A quantum dot of 17 unit cubes in two layers

Layer 1:
A · · ·
B C D E
F G H I

Layer 2:
· · · ·
J K L M
N O P Q

Layers are stacked along z, with x to the right and y up the page. Bound the lowest eigenvalue λ of the continuum −∇² in the union of A to Q, with ψ = 0 on its surface. Which shared faces matter most to the lower bound?

Bounds are rounded outwards (lower ones down, upper ones up). Gaps and losses come from the printed bounds.

Enlarging the dot lowers λ, so the enclosing 4×3×2 box gives λ ≥ π²(1/16 + 1/9 + 1/4) ≥ 4.180. The ball of the same volume 17, with a radius just under 1.5951, lies lower too (Faber–Krahn), so λ ≥ π²/1.5951² ≥ 3.879. Along a wall-to-wall chord of length ℓ, the kinetic energy is at least π²/ℓ² per unit probability. Summed over the axis-parallel chords through a point, 1/ℓ² is 1/16 + 1/9 + 1/4 = 61/144 in B and F; 1/16 + 1/4 + 1/4 = 9/16 in C, D, E, G, H, I, J, K, L, M, N, O, P and Q; 1/9 + 1 + 1 = 19/9 in A. So λ ≥ 61π²/144 ≥ 4.180.

A plane section, which costs at least its own lowest level (certified separately), can replace two of the chords. Each cube then pays for its section and for the chord normal to it.

normal | sections and their lower bounds | a cheapest cube | λ ≥
x | ABFJN 4.69; CGKO, DHLP, EIMQ 4.93 | B: 4.69 + π²/16 | 5.30
y | BCDEJKLM, FGHINOPQ 3.08; A 19.73 | B: 3.08 + π²/9 | 4.17
z | ABCDEFGHI 3.04; JKLMNOPQ 3.08 | B: 3.04 + π²/4 | 5.50

The inscribed 4×2×2 box BCDEFGHIJKLMNOPQ gives λ ≤ 9π²/16 ≤ 5.552. A better trial state mixes the normalized ground states of two boxes, each extended by zero: u₁ on BCDEFGHIJKLMNOPQ (4×2×2, level 5.552) and u₂ on ABF (1×3×1, level 20.84). Where they overlap, (∫uᵢuⱼ, ∫∇uᵢ·∇uⱼ) is (0.116, 0.489) for u₁u₂. These are rounded to the safe side, and ψ = 100u₁ + u₂ has ∫ψ² ≥ 10024.2 and ∫|∇ψ|² ≤ 55638.64, so λ ≤ 5.551.

Hersch's method gives each shared face its own number p, and adds p∫ψ² over that face to the energy on one side and −p∫ψ² on the other, which changes nothing in total. Each cube then separates into intervals with these Robin coefficients at their ends (∞ at walls), and λ is at least the lowest cube's level. The table gives each interval's two coefficients and its ground state, with rounded constants and coordinates measured within the cube, and adds up the exact levels, each rounded down.

cube | x ends: ground state | y | z | level ≥
A | (∞, ∞): sin(πx) | (−3.773, ∞): sinh(3.77(1−y)) | (∞, ∞): sin(πz) | 9.869 − 14.206 + 9.869 = 5.532
B | (∞, −0.581): sin(1.08x) | (0.001, 3.773): sin(1.25(1−y) + 0.32) | (∞, 0.175): sin(1.67z) | 1.156 + 1.565 + 2.805 = 5.526
C | (0.581, 0.015): cos(0.708x − 0.69) | (0.029, ∞): sin(1.59(1−y)) | (∞, 0.017): sin(1.58z) | 0.501 + 2.525 + 2.501 = 5.527
D | (−0.015, 0.794): cos(0.777x + 0.019) | (−0.003, ∞): sin(1.57(1−y)) | (∞, −0.002): sin(1.57z) | 0.603 + 2.461 + 2.463 = 5.527
E | (−0.794, ∞): sin(0.770(1−x)) | (0.001, ∞): sin(1.57(1−y)) | (∞, 0): sin(πz/2) | 0.593 + 2.469 + 2.467 = 5.529
F | (∞, −0.778): sin(0.798x) | (∞, −0.001): sin(1.57y) | (∞, −0.02): sin(1.56z) | 0.637 + 2.465 + 2.427 = 5.529
G | (0.778, 0.029): cos(0.805x − 0.77) | (∞, −0.029): sin(1.55y) | (∞, 0.002): sin(1.57z) | 0.647 + 2.409 + 2.471 = 5.527
H | (−0.029, 0.793): cos(0.765x + 0.038) | (∞, 0.003): sin(1.57y) | (∞, 0.001): sin(1.57z) | 0.585 + 2.473 + 2.469 = 5.527
I | (−0.793, ∞): sin(0.772(1−x)) | (∞, −0.001): sin(1.57y) | (∞, 0): sin(πz/2) | 0.595 + 2.465 + 2.467 = 5.527
J | (∞, −0.711): sin(0.905x) | (0.07, ∞): sin(1.61(1−y)) | (−0.175, ∞): sin(1.45(1−z)) | 0.818 + 2.605 + 2.104 = 5.527
K | (0.711, 0.025): cos(0.775x − 0.74) | (0.014, ∞): sin(1.58(1−y)) | (−0.017, ∞): sin(1.56(1−z)) | 0.600 + 2.495 + 2.433 = 5.528
L | (−0.025, 0.794): cos(0.769x + 0.033) | (−0.001, ∞): sin(1.57(1−y)) | (0.002, ∞): sin(1.57(1−z)) | 0.591 + 2.465 + 2.471 = 5.527
M | (−0.794, ∞): sin(0.770(1−x)) | (0, ∞): cos(πy/2) | (0, ∞): cos(πz/2) | 0.593 + 2.467 + 2.467 = 5.527
N | (∞, −0.756): sin(0.835x) | (∞, −0.07): sin(1.52y) | (0.02, ∞): sin(1.58(1−z)) | 0.697 + 2.325 + 2.507 = 5.529
O | (0.756, 0.023): cos(0.792x − 0.76) | (∞, −0.014): sin(1.56y) | (−0.002, ∞): sin(1.57(1−z)) | 0.626 + 2.439 + 2.463 = 5.528
P | (−0.023, 0.794): cos(0.771x + 0.030) | (∞, 0.001): sin(1.57y) | (−0.001, ∞): sin(1.57(1−z)) | 0.593 + 2.469 + 2.465 = 5.527
Q | (−0.794, ∞): sin(0.770(1−x)) | (∞, 0): sin(πy/2) | (0, ∞): cos(πz/2) | 0.593 + 2.467 + 2.467 = 5.527

Hence λ ≥ 5.526, set by B, which beats the planes' 5.50. Subdividing tightens this. Each row below uses the optimal p on its grid for the lower bound, and Rayleigh–Ritz with piecewise triquadratic functions for the upper one. Graded parts grow as 1:3:5 from both ends.

parts per side | numbers p | functions | lower | upper | gap/upper | time
1 | 29 | 65 | 5.528 | 5.582 | 0.97% | 10 ms
2 equal | 320 | 771 | 5.533 | 5.545 | 0.22% | 50 ms
4 equal | 2912 | 7367 | 5.5371 | 5.5415 | 0.079% | 0.8 s
4 graded | 2912 | 7367 | 5.5383 | 5.5416 | 0.060% | 0.8 s
6 graded | 10224 | 26315 | 5.5394 | 5.5410 | 0.029% | 11 s

The undivided cubes give 5.528 with optimal p. Here one face at a time is held at p = 0, a plain Neumann cut, and the others are re-optimized.

face | size of its best p | λ ≥ | loss
A–B | 3.77 | 5.470 | 0.058
F–G | 0.78 | 5.492 | 0.036
D–E or P–Q or L–M or H–I | 0.79 | 5.493 | 0.035
N–O | 0.76 | 5.494 | 0.034
J–K | 0.71 | 5.496 | 0.032
B–C | 0.58 | 5.504 | 0.024
B–J | 0.17 | 5.526 | 0.002
J–N | 0.07 | 5.528 | <0.001
C–G or G–H or K–L | 0.03 | 5.528 | <0.001
O–P or C–K or C–D or F–N | 0.02 | 5.528 | <0.001
K–O | 0.01 | 5.528 | <0.001
D–H or G–O | 0.003 | 5.528 | <0.001
D–L | 0.002 | 5.528 | <0.001
B–F | 0.001 | 5.528 | <0.001

No other face costs more than the last row.